Contact wells on a line

(a) A particle on the line has H = −d²/dx² − Σgᵢδ(x − xᵢ) (ħ²/2m = 1), with g = (1/2, 1, 1, 1) at the points 0, 1, 3, 4. Enclose the lowest energy E₀.
(b) As in (a), with g = (1/2, 2, 1, 1).
(c) As in (a), with g = (1/2, 3, 1, 1).

Bounds are rounded outwards (lower ones down, upper ones up). Gaps and percentages come from the rounded numbers as printed.

(a) At fixed values v on the wells, the least ∫(ψ′² + κ²ψ²) is κv·Mv. A stretch of length L adds coth κL to M's diagonal at both ends and −1/sinh κL between them, and a half-line adds 1. So E₀ ≥ −κ² exactly when κM − diag g ≥ 0, and as no off-diagonal entry is positive it is enough that κ(Mv)ᵢ ≥ gᵢvᵢ for one positive v. Rational e^κ makes M rational.

κ = ln(9/4) gives (coth, 1/sinh) = (97/65, 72/65) for L = 1 and (6817/6305, 2592/6305) for L = 2. With v = (5, 8, 12, 11),
  (18/5) ln(9/4) ≥ 5/2, as (Mv)₁ = 162/13 − 576/65 = 18/5
  (63784/6305) ln(9/4) ≥ 8, as (Mv)₂ = −72/13 + 129808/6305 − 31104/6305 = 63784/6305
  (97152/6305) ln(9/4) ≥ 12, as (Mv)₃ = −20736/6305 + 194712/6305 − 792/65 = 97152/6305
  (918/65) ln(9/4) ≥ 11, as (Mv)₄ = −864/65 + 1782/65 = 918/65
so E₀ ≥ −ln²(9/4) > −0.658.

κ = ln 2 gives (coth, 1/sinh) = (5/3, 4/3) for L = 1 and (17/15, 8/15) for L = 2. Then v = (1, 1, 1, 1) has Mv = (4/3, 14/15, 14/15, 4/3), and κv·Mv = (4/3 + 14/15 + 14/15 + 4/3) ln 2 < 1/2 + 1 + 1 + 1 = Σgv². So E₀ ≤ −ln²2 < −0.480.

So −0.658 ≤ E₀ ≤ −0.480, a gap of 29% of |E₀|. Numerically (uncertified) E₀ ≈ −0.6202. On the same scale the lower bound misses it by 6.1%, and the upper by 23%.

(b) κ = ln 4 gives (coth, 1/sinh) = (17/15, 8/15) for L = 1 and (257/255, 32/255) for L = 2. With v = (1, 1, 1, 1),
  (8/5) ln 4 ≥ 1/2, as (Mv)₁ = 32/15 − 8/15 = 8/5
  (126/85) ln 4 ≥ 2, as (Mv)₂ = −8/15 + 182/85 − 32/255 = 126/85
  (126/85) ln 4 ≥ 1, as (Mv)₃ = −32/255 + 182/85 − 8/15 = 126/85
  (8/5) ln 4 ≥ 1, as (Mv)₄ = −8/15 + 32/15 = 8/5
so E₀ ≥ −ln²4 > −1.922.

κ = ln 3 gives (coth, 1/sinh) = (5/4, 3/4) for L = 1 and (41/40, 9/40) for L = 2. With v = (4, 9, 3, 2),
  (9/4) ln 3 ≥ 2, as (Mv)₁ = 9 − 27/4 = 9/4
  (84/5) ln 3 ≥ 18, as (Mv)₂ = −3 + 819/40 − 27/40 = 84/5
  (33/10) ln 3 ≥ 3, as (Mv)₃ = −81/40 + 273/40 − 3/2 = 33/10
  (9/4) ln 3 ≥ 2, as (Mv)₄ = −9/4 + 9/2 = 9/4
so E₀ ≥ −ln²3 > −1.207.

κ = ln(11/4) gives (coth, 1/sinh) = (137/105, 88/105) for L = 1 and (14897/14385, 3872/14385) for L = 2. Then v = (1, 2, 1, 1) has Mv = (22/35, 51404/14385, 4622/4795, 22/15), and κv·Mv = (22/35 + 102808/14385 + 4622/4795 + 22/15) ln(11/4) < 1/2 + 8 + 1 + 1 = Σgv². So E₀ ≤ −ln²(11/4) < −1.023.

So −1.207 ≤ E₀ ≤ −1.023, a gap of 16% of |E₀|. Numerically (uncertified) E₀ ≈ −1.1194. On the same scale the lower bounds −1.922 and −1.207 miss it by 72% and 7.8%, and the upper by 8.6%.

(c) κ = ln 7 gives (coth, 1/sinh) = (25/24, 7/24) for L = 1 and (1201/1200, 49/1200) for L = 2. With v = (1, 1, 1, 1),
  (7/4) ln 7 ≥ 1/2, as (Mv)₁ = 49/24 − 7/24 = 7/4
  (171/100) ln 7 ≥ 3, as (Mv)₂ = −7/24 + 817/400 − 49/1200 = 171/100
  (171/100) ln 7 ≥ 1, as (Mv)₃ = −49/1200 + 817/400 − 7/24 = 171/100
  (7/4) ln 7 ≥ 1, as (Mv)₄ = −7/24 + 49/24 = 7/4
so E₀ ≥ −ln²7 > −3.79.

κ = ln 5 gives (coth, 1/sinh) = (13/12, 5/12) for L = 1 and (313/312, 25/312) for L = 2. With v = (1, 3, 1, 1),
  (5/6) ln 5 ≥ 1/2, as (Mv)₁ = 25/12 − 5/4 = 5/6
  (899/156) ln 5 ≥ 9, as (Mv)₂ = −5/12 + 651/104 − 25/312 = 899/156
  (223/156) ln 5 ≥ 1, as (Mv)₃ = −25/104 + 217/104 − 5/12 = 223/156
  (5/3) ln 5 ≥ 1, as (Mv)₄ = −5/12 + 25/12 = 5/3
so E₀ ≥ −ln²5 > −2.60.

κ = ln(9/2) gives (coth, 1/sinh) = (85/77, 36/77) for L = 1 and (6577/6545, 648/6545) for L = 2. Then v = (1, 3, 0, 0) has Mv = (54/77, 498/85, −1944/6545, 0), and κv·Mv = (54/77 + 1494/85) ln(9/2) < 1/2 + 27 = Σgv². So E₀ ≤ −ln²(9/2) < −2.26.

So −2.60 ≤ E₀ ≤ −2.26, a gap of 15% of |E₀|. Numerically (uncertified) E₀ ≈ −2.299. On the same scale the lower bounds −3.79 and −2.60 miss it by 65% and 13%, and the upper by 1.7%.